Moment bounds for a ligand-bridged chain of ions of spin 1/2, 3/2 and 1/2

The cluster has seven orbitals and nine electrons, with model parameters in eV:
- ions A and C: orbital d₁ at ε = −2; U = 4
- ligands L and M: orbital p at ε = 0; no interaction
- ion B: orbitals d₁, d₂ and d₃ at ε = −7.6; U = 4, J = 0.6
Each atom has Σ εᵢnᵢ + U Σ nᵢ↑nᵢ↓, plus Kanamori's (U − 5J/2)nᵢnⱼ − 2J Sᵢ·Sⱼ + J(c†ᵢ↑c†ᵢ↓cⱼ↓cⱼ↑ + h.c.) for each pair of its orbitals. The hopping −t Σσ (c†ᵢσ cⱼσ + h.c.) has t = 1.2 for A(d₁)–L(p), B(d₁)–L(p), B(d₁)–M(p) and C(d₁)–M(p).

E(S) is this finite model's lowest energy with total spin S, measured from −20.2 eV, the rounded minimum without hopping. Do high-degree operators on single atoms or bilinears between atoms give the better lower bound?

Bounds are rounded outwards (lower ones down, upper ones up). Gaps and percentages come from the printed numbers, and those marked ≤ are rounded up.

Writing n(s) for n electrons with spin s, the interacting atoms have these lowest energies at and near their fillings:
- A and C: 0(0) at 0; 1(1/2) at −2; 2(0) at 0
- B: 2(0) at −11.8; 2(1) at −13; 3(1/2) at −14.4; 3(3/2) at −16.2; 4(0) at −13; 4(1) at −14.2

Without hopping, a lowest state has 1(1/2) on A, 2(0) on L, 3(3/2) on B, 2(0) on M and 1(1/2) on C, at −2 − 16.2 − 2. With it, numerical eigenvectors give E(1/2) ≤ −2.4449, E(3/2) ≤ −2.3349 and E(5/2) ≤ −1.8685. For certified lower bounds we minimize ⟨H⟩ over symmetric moments that make ⟨X†Y⟩ positive semidefinite for X and Y in one list for the whole cluster, in a state annihilated by Σnᵢ − 9, by the total Sᶻ − S and S⁺, and by operators that lead to an impossible sector. The list always has 1, c, c† and the bilinears within each atom.

One route adds the bilinears between atoms, which gives the D, Q and G conditions. The other makes each interacting atom's density matrix positive, and adds the spin-½ parts of its cubic operators c†cc and quintic ones c†c†ccc, with adjoints, in which just one orbital, a hopping one, appears an odd number of times. For example, with B's orbitals numbered in order, the commutator of c₁↑ with that atom's energy is −7.6c₁↑ + 4n₁↓c₁↑ + 2.2n₂↑c₁↑ + 2.8n₂↓c₁↑ − 0.6S⁻₂c₁↓ + 0.6c†₁↓c₂↓c₂↑ + 2.2n₃↑c₁↑ + 2.8n₃↓c₁↑ − 0.6S⁻₃c₁↓ + 0.6c†₁↓c₃↓c₃↑. Spin dressing adds Sᶻc↑ + S⁻c↓, with an ion's spin and another atom's hopping electron.

constraints | moments for each S | seconds | E(1/2) ≥ | E(3/2) ≥ | E(5/2) ≥ | gap/|E(1/2)|
atomic density matrices | 119, 119, 119 | 0.7 | −3.606 | −3.010 | −1.8686 | 47%
those + cubic | 153, 153, 153 | 0.6 | −2.680 | −2.529 | −1.8686 | 9.6%
those + cubic + quintic | 213, 213, 213 | 1.4 | −2.651 | −2.500 | −1.8686 | 8.4%
DQG | 319, 319, 319 | 1.1 | −2.4677 | −2.3352 | −1.8686 | 0.93%
DQG + atomic density matrices | 357, 357, 357 | 2.2 | −2.4642 | −2.3352 | −1.8686 | 0.79%
both routes | 427, 427, 427 | 4.0 | −2.4572 | −2.3350 | −1.8686 | 0.50%
both + spin dressing | 673, 673, 673 | 8.0 | −2.4503 | −2.3350 | −1.8686 | 0.22%

For the doublet, which hopping takes down to −2.44 eV, the atomic route leaves 9.0 times the gap that DQG does. The trial states put the quartet 110 meV above the doublet, and the table proves at least 109.9 meV. These are some uncertified optimal moments for S = 1/2, each rounded on its own, where a hop is Σσ (c†c + h.c.).

mean of | first row | with cubic | DQG | last row | trial state, symmetrized
electrons in A(d₁) | 1.000 | 1.126 | 1.237 | 1.237 | 1.236
electrons in L(p) | 1.529 | 1.561 | 1.604 | 1.614 | 1.615
electrons in B(d₁) | 1.074 | 1.153 | 1.282 | 1.297 | 1.298
electrons in B(d₂) | 1.434 | 1.237 | 1.017 | 1.000 | 1.000
spin squared on A | 0.750 | 0.642 | 0.557 | 0.559 | 0.560
spin squared on B | 2.018 | 2.410 | 3.046 | 3.097 | 3.103
hop A(d₁)–L(p) | 1.267 | 1.074 | 0.956 | 0.945 | 0.944
hop L(p)–B(d₁) | 1.041 | 0.879 | 0.816 | 0.805 | 0.804
spin product of A and B | −0.505 | −0.609 | −0.773 | −0.804 | −0.806

Scaling every hopping changes the comparison as follows, leaving out S = 5/2 (within 1 meV throughout).

S | factor | E(S) ≤ | with cubic | gap | DQG | gap
1/2 | 0.25 | −0.17776 | −0.1813 | 2.0% | −0.17814 | 0.21%
1/2 | 0.5 | −0.6872 | −0.7272 | 5.8% | −0.6914 | 0.61%
1/2 | 2 | −7.6510 | −8.077 | 5.6% | −7.6865 | 0.46%
1/2 | 4 | −20.3603 | −20.555 | 0.96% | −20.3695 | 0.045%
3/2 | 0.25 | −0.17523 | −0.1794 | 2.4% | −0.17524 | ≤0.01%
3/2 | 0.5 | −0.66002 | −0.7065 | 7.0% | −0.66010 | 0.012%
3/2 | 2 | −7.10855 | −7.291 | 2.6% | −7.10870 | ≤0.01%
3/2 | 4 | −17.57976 | −17.704 | 0.71% | −17.57979 | ≤0.01%